An atom without the Pauli principle: 28 bosons around a charge 42

In atomic units and in the continuum, 28 bosons of unit mass around a fixed charge 42 have H = Σ (pᵢ²/2 − 42/rᵢ) + Σ 1/rᵢⱼ, with 378 pairs. Bound the lowest energy E.

Final and intermediate bounds are rounded outwards (lower ones down, upper ones up), with their coefficients rounded in the safe direction. Gaps and percentages come from the printed numbers.

1. No repulsion. All 28 can be in 1s, so E ≥ −28·42²/2 ≥ −24700.

2. Pair projections. Let Pᵢ project particle i on e^(−42r), outside which its energy is at least −441/2. Two particles in e^(−42r) have ⟨r₁₂⟩ = 5/96, so by Cauchy–Schwarz 1/rᵢⱼ ≥ 19.2PᵢPⱼ. With n = Σ Pᵢ,
H ≥ −6174 − 1323n/2 + 9.6n(n − 1).
Raising n lowers this while n < 2205/64, so the worst n is 28: E ≥ −6174 − 18522 + 7257.6 ≥ −17440.

3. Onsager's inequality with a fitted potential. The kernel (1 − e^(−μr))/r < 1/r is positive definite, and completing its square about a potential u(r)/r with u(0) = 0 gives Σ 1/rᵢⱼ ≥ Σ u(rᵢ)/rᵢ − ½∫(u′² + u″²/μ²)dr − 14μ. Choose a positive orbital φ with the cusp 42, and read off the Φ = u/r that makes it the ground state of p²/2 − 42/r + Φ. The rows are at and near φ's optimized power.
For φ = y^0.5·e^(−29.5r) with y = 1/(1 + 25r), the level is −435.125 and Φ = 681.25y + 234.375y². Then u′ = 446.875y² + 468.75y³, u″ = −25(893.75y³ + 1406.25y⁴) and dr = −dy/(25y²), so
∫u′² = (446.875²/3 + 446.875·234.375 + 0.8·234.375²)/25 ≤ 8610, ∫u″² = 25·(0.8·446.875² + 4·446.875·234.375 + 36·234.375²/7) ≤ 21540000,
and μ = 120 gives E ≥ −28·435.125 − 8610/2 − 21540000/(2·120²) − 1680 ≥ −18920.
For φ = y·e^(−26r) with y = 1/(1 + 16r), the level is −338 and Φ = 672y + 256y². Then u′ = 416y² + 512y³, u″ = −16(832y³ + 1536y⁴) and dr = −dy/(16y²), so
∫u′² = (416²/3 + 416·256 + 0.8·256²)/16 ≤ 13540, ∫u″² = 16·(0.8·416² + 4·416·256 + 36·256²/7) ≤ 14430000,
and μ = 100 gives E ≥ −28·338 − 13540/2 − 14430000/(2·100²) − 1400 ≥ −18360.
For φ = y²·e^(−22r) with y = 1/(1 + 10r), the level is −242 and Φ = 640y + 300y². Then u′ = 340y² + 600y³, u″ = −10(680y³ + 1800y⁴) and dr = −dy/(10y²), so
∫u′² = (340²/3 + 340·300 + 0.8·300²)/10 ≤ 21260, ∫u″² = 10·(0.8·340² + 4·340·300 + 36·300²/7) ≤ 9634000,
and μ = 90 gives E ≥ −28·242 − 21260/2 − 9634000/(2·90²) − 1260 ≥ −19270.

4. A trial state. All 28 in e^(−ζr), where ⟨1/r₁₂⟩ = 5ζ/8, have ⟨H⟩ = 14ζ² − 1176ζ + 945ζ/4. At ζ = 537/16, E ≤ −28·(537/16)²/2 ≤ −15770.

Result: −17440 ≤ E ≤ −15770. Relative to the trial energy's rise above step 1, 8930, the gaps are 18.7% (pair projections) and 29.0% (Onsager, fitted orbital). The best product state has −15920 (uncertified), 1520 above the lower bound and 150 below the upper. For the power 1, the terms in μ come to about 2120, or 81.9% of that bound's gap of 2590.

Second case. 28 bosons of unit mass around a fixed charge 56 have H = Σ (pᵢ²/2 − 56/rᵢ) + Σ 1/rᵢⱼ, with 378 pairs.

1. No repulsion. All 28 can be in 1s, so E ≥ −28·56²/2 ≥ −43910.

2. Pair projections. Let Pᵢ project particle i on e^(−56r), outside which its energy is at least −392. Two particles in e^(−56r) have ⟨r₁₂⟩ = 5/128, so by Cauchy–Schwarz 1/rᵢⱼ ≥ 25.6PᵢPⱼ. With n = Σ Pᵢ,
H ≥ −10976 − 1176n + 12.8n(n − 1).
Raising n lowers this while n < 735/16, so the worst n is 28: E ≥ −10976 − 32928 + 9676.8 ≥ −34230.

3. Hulthén screening. With v = δ/(e^(δr) − 1), 28 bosons in the potential −56v have at least S = −14(56 − δ/2)² = −43904 + 784δ − 7δ²/2. A cloud with potential Q(1/r − v) turns p²/2 − 56/r into Q/56 of the screened operator plus 1 − Q/56 of the bare one, and each is filled separately. The kernel w = 1/r − v has a positive Fourier transform (Mathieu's inequality), and w(0) = δ/2. So the w-energy of 28 unit charges and a central −Q, self-energies included, isn't negative: Σ 1/rᵢⱼ ≥ QΣ w(rᵢ) − (28 + Q²)δ/4. The rows show the best Q from a scan of integers, and a few others.
Q = 14: E ≥ (1/4)S − (3/4)·43910 − (28/4 + 196/4)δ ≥ −43910 + 140δ − 0.875δ², at least −38310 for δ = 80.
Q = 19: E ≥ (19/56)S − (37/56)·43910 − (28/4 + 361/4)δ ≥ −43910 + 168.7δ − 1.188δ², at least −37930 for δ = 71.
Q = 28: E ≥ (1/2)S − (1/2)·43910 − (28/4 + 784/4)δ ≥ −43910 + 189δ − 1.75δ², at least −38810 for δ = 54.

4. Onsager's inequality with a fitted potential. The kernel (1 − e^(−μr))/r < 1/r is positive definite, and completing its square about a potential u(r)/r with u(0) = 0 gives Σ 1/rᵢⱼ ≥ Σ u(rᵢ)/rᵢ − ½∫(u′² + u″²/μ²)dr − 14μ.
For φ = y^0.3·e^(−44r) with y = 1/(1 + 40r), the level is −968 and Φ = 1008y + 312y². Then u′ = 696y² + 624y³, u″ = −40(1392y³ + 1872y⁴) and dr = −dy/(40y²), so
∫u′² = (696²/3 + 696·312 + 0.8·312²)/40 ≤ 11420, ∫u″² = 40·(0.8·696² + 4·696·312 + 36·312²/7) ≤ 70280000,
and μ = 170 gives E ≥ −28·968 − 11420/2 − 70280000/(2·170²) − 2380 ≥ −36410.
For φ = y^0.65·e^(−41.05r) with y = 1/(1 + 23r), the level is −842.55125 and Φ = 957.5475y + 283.67625y². Then u′ = 673.87125y² + 567.3525y³, u″ = −23(1347.7425y³ + 1702.0575y⁴) and dr = −dy/(23y²), so
∫u′² = (673.87125²/3 + 673.87125·283.67625 + 0.8·283.67625²)/23 ≤ 17700, ∫u″² = 23·(0.8·673.87125² + 4·673.87125·283.67625 + 36·283.67625²/7) ≤ 35470000,
and μ = 140 gives E ≥ −28·842.55125 − 17700/2 − 35470000/(2·140²) − 1960 ≥ −35310.
For φ = y·e^(−39r) with y = 1/(1 + 17r), the level is −760.5 and Φ = 952y + 289y². Then u′ = 663y² + 578y³, u″ = −17(1326y³ + 1734y⁴) and dr = −dy/(17y²), so
∫u′² = (663²/3 + 663·289 + 0.8·289²)/17 ≤ 23830, ∫u″² = 17·(0.8·663² + 4·663·289 + 36·289²/7) ≤ 26310000,
and μ = 120 gives E ≥ −28·760.5 − 23830/2 − 26310000/(2·120²) − 1680 ≥ −35810.

5. A trial state. All 28 in e^(−ζr), where ⟨1/r₁₂⟩ = 5ζ/8, have ⟨H⟩ = 14ζ² − 1568ζ + 945ζ/4. At ζ = 761/16, E ≤ −28·(761/16)²/2 ≤ −31670.

Result: −34230 ≤ E ≤ −31670. Relative to the trial energy's rise above step 1, 12240, the gaps are 20.9% (pair projections), 51.1% (Onsager, Hulthén cloud) and 29.7% (Onsager, fitted orbital). The best product state has −31810 (uncertified). For the power 0.65, the terms in μ come to about 2860, or 78.6% of that bound's gap of 3640.

Third case. 28 bosons of unit mass around a fixed charge 84 have H = Σ (pᵢ²/2 − 84/rᵢ) + Σ 1/rᵢⱼ, with 378 pairs.

1. No repulsion. All 28 can be in 1s, so E ≥ −28·84²/2 ≥ −98790.

2. Pair projections. Let Pᵢ project particle i on e^(−84r), outside which its energy is at least −882. Two particles in e^(−84r) have ⟨r₁₂⟩ = 5/192, so by Cauchy–Schwarz 1/rᵢⱼ ≥ 38.4PᵢPⱼ. With n = Σ Pᵢ,
H ≥ −24696 − 2646n + 19.2n(n − 1).
Raising n lowers this while n < 2205/32, so the worst n is 28: E ≥ −24696 − 74088 + 14515.2 ≥ −84270.

3. Onsager's inequality with a fitted potential. The kernel (1 − e^(−μr))/r < 1/r is positive definite, and completing its square about a potential u(r)/r with u(0) = 0 gives Σ 1/rᵢⱼ ≥ Σ u(rᵢ)/rᵢ − ½∫(u′² + u″²/μ²)dr − 14μ.
For φ = y^0.2·e^(−72r) with y = 1/(1 + 60r), the level is −2592 and Φ = 1584y + 432y². Then u′ = 1152y² + 864y³, u″ = −60(2304y³ + 2592y⁴) and dr = −dy/(60y²), so
∫u′² = (1152²/3 + 1152·432 + 0.8·432²)/60 ≤ 18160, ∫u″² = 60·(0.8·1152² + 4·1152·432 + 36·432²/7) ≤ 240800000,
and μ = 260 gives E ≥ −28·2592 − 18160/2 − 240800000/(2·260²) − 3640 ≥ −87080.
For φ = y^0.4·e^(−69.2r) with y = 1/(1 + 37r), the level is −2394.32 and Φ = 1571.76y + 383.32y². Then u′ = 1188.44y² + 766.64y³, u″ = −37(2376.88y³ + 2299.92y⁴) and dr = −dy/(37y²), so
∫u′² = (1188.44²/3 + 1188.44·383.32 + 0.8·383.32²)/37 ≤ 28220, ∫u″² = 37·(0.8·1188.44² + 4·1188.44·383.32 + 36·383.32²/7) ≤ 137200000,
and μ = 200 gives E ≥ −28·2394.32 − 28220/2 − 137200000/(2·200²) − 2800 ≥ −85670.
For φ = y^0.8·e^(−68r) with y = 1/(1 + 20r), the level is −2312 and Φ = 1408y + 288y². Then u′ = 1120y² + 576y³, u″ = −20(2240y³ + 1728y⁴) and dr = −dy/(20y²), so
∫u′² = (1120²/3 + 1120·288 + 0.8·288²)/20 ≤ 40360, ∫u″² = 20·(0.8·1120² + 4·1120·288 + 36·288²/7) ≤ 54410000,
and μ = 160 gives E ≥ −28·2312 − 40360/2 − 54410000/(2·160²) − 2240 ≥ −88220.

4. A trial state. All 28 in e^(−ζr), where ⟨1/r₁₂⟩ = 5ζ/8, have ⟨H⟩ = 14ζ² − 2352ζ + 945ζ/4. At ζ = 1209/16, E ≤ −28·(1209/16)²/2 ≤ −79930.

Result: −84270 ≤ E ≤ −79930. Relative to the trial energy's rise above step 1, 18860, the gaps are 23.0% (pair projections) and 30.4% (Onsager, fitted orbital). The best product state has −80080 (uncertified). For the power 0.4, the terms in μ come to about 4520, or 78.7% of that bound's gap of 5740.